Is there a complete gap above band 2 of a hexagonal lattice with plane group p6mm?

An atom in the infinite continuum has H = −∇² + V with

V = −[cos(2x − y) + cos(x − 2y) + cos(x + y)] + 0.6 [cos 2x + cos 2y + cos(2x − 2y)] + 0.6 [cos 3x + cos 3y + cos(3x − 3y)].

The coordinates are the phases bᵢ·r of the cell's reciprocal basis, so ∇² = ∂x² + ∂x∂y + ∂y², with energies in units of ħ²b₁²/2m. Reciprocal vectors G = (h, j) have integer entries, and |G|² = h² + hj + j². Bound Δ = min E₃(k) − max E₂(k), over the whole Brillouin zone of the primitive cell.

Bounds are rounded outwards (lower ones down, upper ones up), and squared distances are rounded up. Percentages and bounds on Δ come from the printed numbers, unless marked “before rounding” or “by slope”.

Term by term V ≥ −(1×3 + 0.6×3 + 0.6×3) = −6.6, and subdividing the cell proves V ≥ v = −2.38. Treated as separate oscillators (uncertified), the wells give no gap above band 2, to the digits shown.

well at (in units of π) | per primitive cell | V | curvatures κ | quanta √(2κ) | lowest level
(0.55, 1.09) | 6 | −2.37 | 3.32, 3.59 | 2.58, 2.68 | 0.26
(0.19, 0.38) | 6 | −1.36 | 3.11, 5.80 | 2.49, 3.41 | 1.59

Symmetry and time reversal leave 1/12 of the zone, a triangle with corners Γ = (0, 0), M = (1/2, 0) and K = (1/3, 1/3), where |k|² ≤ 1/3. Plane waves up to a cutoff give upper bounds. On the rest H(k) ≥ d(G) = (|G| − |k|max)² − 2.38. If every d exceeds 0.3, subtracting Σ V|G⟩⟨G|V/(d − 0.3) over them (Schur) gives a lower matrix, whose levels below 0.3 are lower bounds at every k. Where a coarse search puts the edges, the two matrices give:

G² up to | waves | least d | E₂ at Γ | E₃ at K
3 | 13 | (√4 − 0.577)² − 2.38 ≈ −0.4 | ≤ −0.299, no lower bound | ≤ 0.140, no lower bound
4 | 19 | (√7 − 0.577)² − 2.38 ≈ 1.9 | [−0.722, −0.428] | [−0.179, 0.088]
13 | 55 | (√16 − 0.577)² − 2.38 ≈ 9.3 | [−0.5225, −0.5188] | [0.0085, 0.0158]
27 | 97 | (√28 − 0.577)² − 2.38 ≈ 19.8 | [−0.52102, −0.52083] | [0.01063, 0.01076]
49 | 187 | (√52 − 0.577)² − 2.38 ≈ 41.6 | [−0.520960, −0.520958] | [0.010658, 0.010659]

With 187 waves, the symmetry points and corners show that Δ ≤ 0.011 + 0.521 = 0.532:

k | levels for V = 0 | lower bands, roughly | E₂ | E₃
Γ | 0, 1 (×6) | −0.70 | [−0.521, −0.520] | [0.169, 0.170]
M | 1/4 (×2), 3/4 (×2) | −0.63 | [−0.580, −0.579] | [0.034, 0.035]
K | 1/3 (×3) | −0.60 | [−0.603, −0.602] | [0.010, 0.011]

In between, use that H(k) − |k|² is affine in k. Cut the domain into six cells and freeze the two lowest states of each centre. Their top Ritz value is at least E₂ and convex in k, so the corners prove E₂ ≤ −0.515:

corners | top Ritz value there
Γ, (1/8, 0), (1/24, 1/24) | −0.515, −0.521, −0.522
(1/24, 1/24), (1/8, 0), (1/12, 1/12) | −0.520, −0.524, −0.526
(1/12, 1/12), (1/4, 0), (1/6, 1/6) | −0.519, −0.533, −0.539
(1/8, 0), (1/4, 0), (1/12, 1/12) | −0.523, −0.532, −0.522
(1/6, 1/6), M, K | −0.517, −0.547, −0.568
(1/4, 0), M, (1/6, 1/6) | −0.531, −0.551, −0.527

For E₃, cut the domain afresh, and in each cell add to the lower matrix a large multiple of the projector on the centre's two lowest states. That has rank two, so the least eigenvalue μ is still at most E₃. For any point c, μ − |k − c|² is concave in k, so its least value at the corners bounds the whole cell. With rounded entries this gives E₃ ≥ 0.001:

corners | μ there | c | squared distance to c | least difference
Γ, (1/4, 0), (1/6, 1/6) | 0.169, 0.096, 0.077 | (0.17, 0.16) | 0.082, 0.020, 0.001 | 0.076
(1/6, 1/6), (1/3, 1/12), (1/4, 1/4) | 0.078, 0.047, 0.026 | (1/4, 1/4) | 0.021, 0.021, 0 | 0.026
(1/4, 0), M, (1/6, 1/6) | 0.095, 0.021, 0.077 | (0.45, 0.03) | 0.047, 0.002, 0.061 | 0.016
(1/4, 1/4), (1/3, 1/12), K | 0.028, 0.045, 0.004 | (0.33, 0.29) | 0.012, 0.043, 0.003 | 0.001
(1/3, 1/12), (5/12, 1/6), K | 0.044, 0.021, 0.004 | (0.33, 0.29) | 0.043, 0.013, 0.003 | 0.001
(1/3, 1/12), M, (5/12, 1/6) | 0.045, 0.033, 0.021 | (0.43, 0.13) | 0.017, 0.013, 0.002 | 0.019

Conversely, E₂ ≥ −0.520960 at Γ and E₃ ≤ 0.010659 at K, so Δ ≤ 0.531619. The slack is the distance to that, as a share of its size. Now bisect the worst cell repeatedly, each half keeping its parent's bound if that is better. Here the corner values and distances aren't rounded. For comparison, the last column uses only that √(E + 2.38) has slope at most 1 in k, with at least as many cells.

cells | max E₂ ≤ | min E₃ ≥ | Δ ≥ | slack | time | Δ ≥, by slope
1 + 1 | −0.371 | −0.031 | 0.340 | 36% | 26 ms | −1.403
6 + 6 | −0.515 | 0.002 | 0.517 | 2.7% | 0.2 s | −0.348
24 + 24 | −0.520957 | 0.010645 | 0.531602 | 0.0032% | 0.9 s | 0.152

So 0.531602 ≤ Δ ≤ 0.531619, and the gap is complete. Before rounding, the cutoff's uncertainty in the two levels behind the upper bound makes up 2.5% of this interval. Discarding the cells whose bounds rule them out puts the maximum within 0.0091 of Γ and the minimum within 0.0091 of K, up to symmetry, so the gap is indirect.

The same proof at other depths gives:

V scaled by | max E₂ | min E₃ | Δ
0.25 | [0.658, 0.659] | [0.305, 0.306] | [−0.354, −0.352]
0.5 | [0.287, 0.288] | [0.233, 0.234] | [−0.055, −0.053]
0.75 | [−0.107, −0.106] | [0.132, 0.133] | [0.238, 0.240]
1 | [−0.520960, −0.520957] | [0.010645, 0.010659] | [0.531602, 0.531619]

The gap opens between 0.5 and 0.75 times this depth.